The best shape of cluster for the extended Hubbard model on the honeycomb lattice at n = 1

Spin-½ electrons move on an infinite two-dimensional lattice with sites A and B in each cell. Each cell's bonds, with the far end's cell offset in brackets, are A–B, B–A(1,0), B–A(0,1). Each site has three bonds.

  H = Σ_bonds [−t T_ij + V q_i q_j] + Σ_sites (U/2) q_i²,

with T_ij = Σ_σ (c†_iσ c_jσ + h.c.) and q_i = n_i − 1. Here t = 1, V = 0.5 and U = 10. There is n = 1 electron per site, and e is the ground-state energy per site.

Which of these clusters of six sites gives the highest lower bound on e? Sites are named by position, so B10 is site B of cell (1,0).
  (a) A00 B00 A01 B01 B10 A11
  (b) A00 B00 A01 B01 A10 A11
  (c) A00 B00 A01 B01 A10 B10
  (d) A01 B01 A02 B10 A11 B11
  (e) B00 A01 B01 A10 B10 A11

Bounds are rounded outwards (lower ones down, upper ones up), and a tiny safety margin can shift even round values. Gaps come from the printed numbers.

Averaging a ground state over the lattice's symmetries keeps its energy and gives equivalent terms equal means. All sites are equivalent. So if a cluster operator h has the same total coefficient, for each type of term, as one cell of H, then 2e = ⟨h⟩, which is at least the lowest level λ of h over all sectors of particle number and Sᶻ. Particle–hole symmetry makes a chemical potential unnecessary. A cluster's means refer to the lowest state of h, or to a mixture if there are several. A cell has three bonds, so with the sites numbered as listed, equal weights are:
cluster | bonds | shape | weight of a bond | of a site
(a) | 12 23 34 46 56 | path | 3/5 | 1/3
(b) | 12 23 25 34 46 | tree | 3/5 | 1/3
(c) | 12 23 25 34 56 | tree | 3/5 | 1/3
(d) | 12 23 25 45 56 | tree | 3/5 | 1/3
(e) | 12 14 23 36 45 56 | 6-ring | 1/2 | 1/3

Upper bounds come from trial states. Uncorrelated sites, filled at random so as to minimize just the on-site terms, have energy 0. A Hartree–Fock state (local spins up to 0.47, hardly any net spin) gives e ≤ −0.3087. Separate strips holding 11/12 of the bonds, in matrix-product states of bond dimension 120, give e ≤ −0.3386. A gap is the distance from a lower bound to −0.3386, relative to the energy 0.3386 gained over the uncorrelated sites.

N lists the particle numbers in one optimal mixture, with uncertified probabilities.
cluster | equal weights | optimized weights | gap | N | seconds
(a) | −0.7767 | −0.6434 | 90% | 6 | 0.3
(b) | −0.7095 | −0.5038 | 49% | 5 (0.028), 6 (0.940), 7 (0.028), others (0.004) | 0.3
(c) | −0.7719 | −0.4966 | 47% | 5 (0.046), 6 (0.908), 7 (0.046) | 0.3
(d) | −0.7009 | −0.4685 | 38% | 6 | 0.2
(e) | −0.6430 | −0.6430 | 90% | 6 | 0.1

Cluster (d) is best after optimization, while with equal weights (e) is best. More bonds do not settle it: (e) has 6, against 5 in (d). Reweighting helps (c) most, by 0.2753.

The weights of (a) round to
  h = −0.52(T_12 + T_56)/2 − 1.5(T_23 + T_46)/2 − 0.98 T_34 + 0.03(q_1² + q_5²)/2 + 3.18(q_2² + q_6²)/2 + 6.79(q_3² + q_4²)/2 − 0.03(q_1 q_2 + q_5 q_6)/2 + 0.75(q_2 q_3 + q_4 q_6)/2 + 0.78 q_3 q_4.
With 0, 1, 2, … electrons the lowest levels are about 11.50, 5.82, 2.06, 0.30, −1.18, −1.23, −1.287, −1.23, −1.18, 0.30, 2.06, 5.82, 11.50. The proved minimum gives e ≥ −1.2868/2 = −0.6434.

The weights of (c) round to
  h = −0.83 T_12 − 1.97(T_23 + T_25)/2 − 0.2(T_34 + T_56)/2 + 0.32 q_1² + 7.56 q_2² + 2.16(q_3² + q_5²)/2 − 0.04(q_4² + q_6²)/2 + 0.62 q_1 q_2 + 0.68(q_2 q_3 + q_2 q_5)/2 + 0.2(q_3 q_4 + q_5 q_6)/2.
The levels are about 11.50, 2.30, 0.37, −0.63, −0.988, −0.995, −0.993, −0.995, −0.988, −0.63, 0.37, 2.30, 11.50. The proved minimum gives e ≥ −0.9952/2 = −0.4976. A separate certificate, not shown, has less rounded coefficients, and its own minimum over all particle numbers gives −0.4966.

For (d), h is the sum over rows of the coefficient times the average of the operators.
operators | equal share | mean at equal shares (uncertified) | optimized coefficient, rounded
T_ij, total −3:
  T_12, T_23, T_45, T_56 | 4/5 | 0.88 | −1.84
  T_25 | 1/5 | 0.57 | −1.16
q_i², total 10:
  q_1², q_3², q_4², q_6² | 2/3 | 0.08 | 0.68
  q_2², q_5² | 1/3 | 0.18 | 9.32
q_i q_j, total 1.5:
  q_1 q_2, q_2 q_3, q_4 q_5, q_5 q_6 | 4/5 | −0.07 | 2.17
  q_2 q_5 | 1/5 | −0.04 | −0.67
The levels are about 11.50, 5.19, −0.0007, −0.36, −0.69, −0.81, −0.937, −0.81, −0.69, −0.36, −0.0007, 5.19, 11.50. The proved minimum gives e ≥ −0.9369/2 ≥ −0.4685. Equal weights let ⟨T_12⟩ exceed ⟨T_25⟩ by 0.31, and the optimum brings both to about 0.63.

The gap 0.1299 of (d) splits among the terms of H by the difference of their uncertified means:
term | coefficient per site | mean in the bound | in the best trial state | part of the gap
T_ij | −1.5 | 0.6296 | 0.4289 | 0.301
q_i² | 5 | 0.0999 | 0.0640 | −0.180
q_i q_j | 0.75 | −0.0315 | −0.0201 | 0.009

Two shapes can share H, each adding its own λ. Pairing (d) with (a), (b), (c) or (e) gains nothing at this precision.

Result: −0.4685 ≤ e ≤ −0.3386, a gap of 38%. The lower bound comes from cluster (d), as worked above. The best mean-field energy found, −0.3087, is too high by 0.0299 to 0.1598.

With U and V set to zero, the optimized bounds become (a) −2.0001, (b) −1.7321, (c) −1.7321, (d) −1.7321 and (e) −2.0001, so now (b), (c) and (d) tie for best.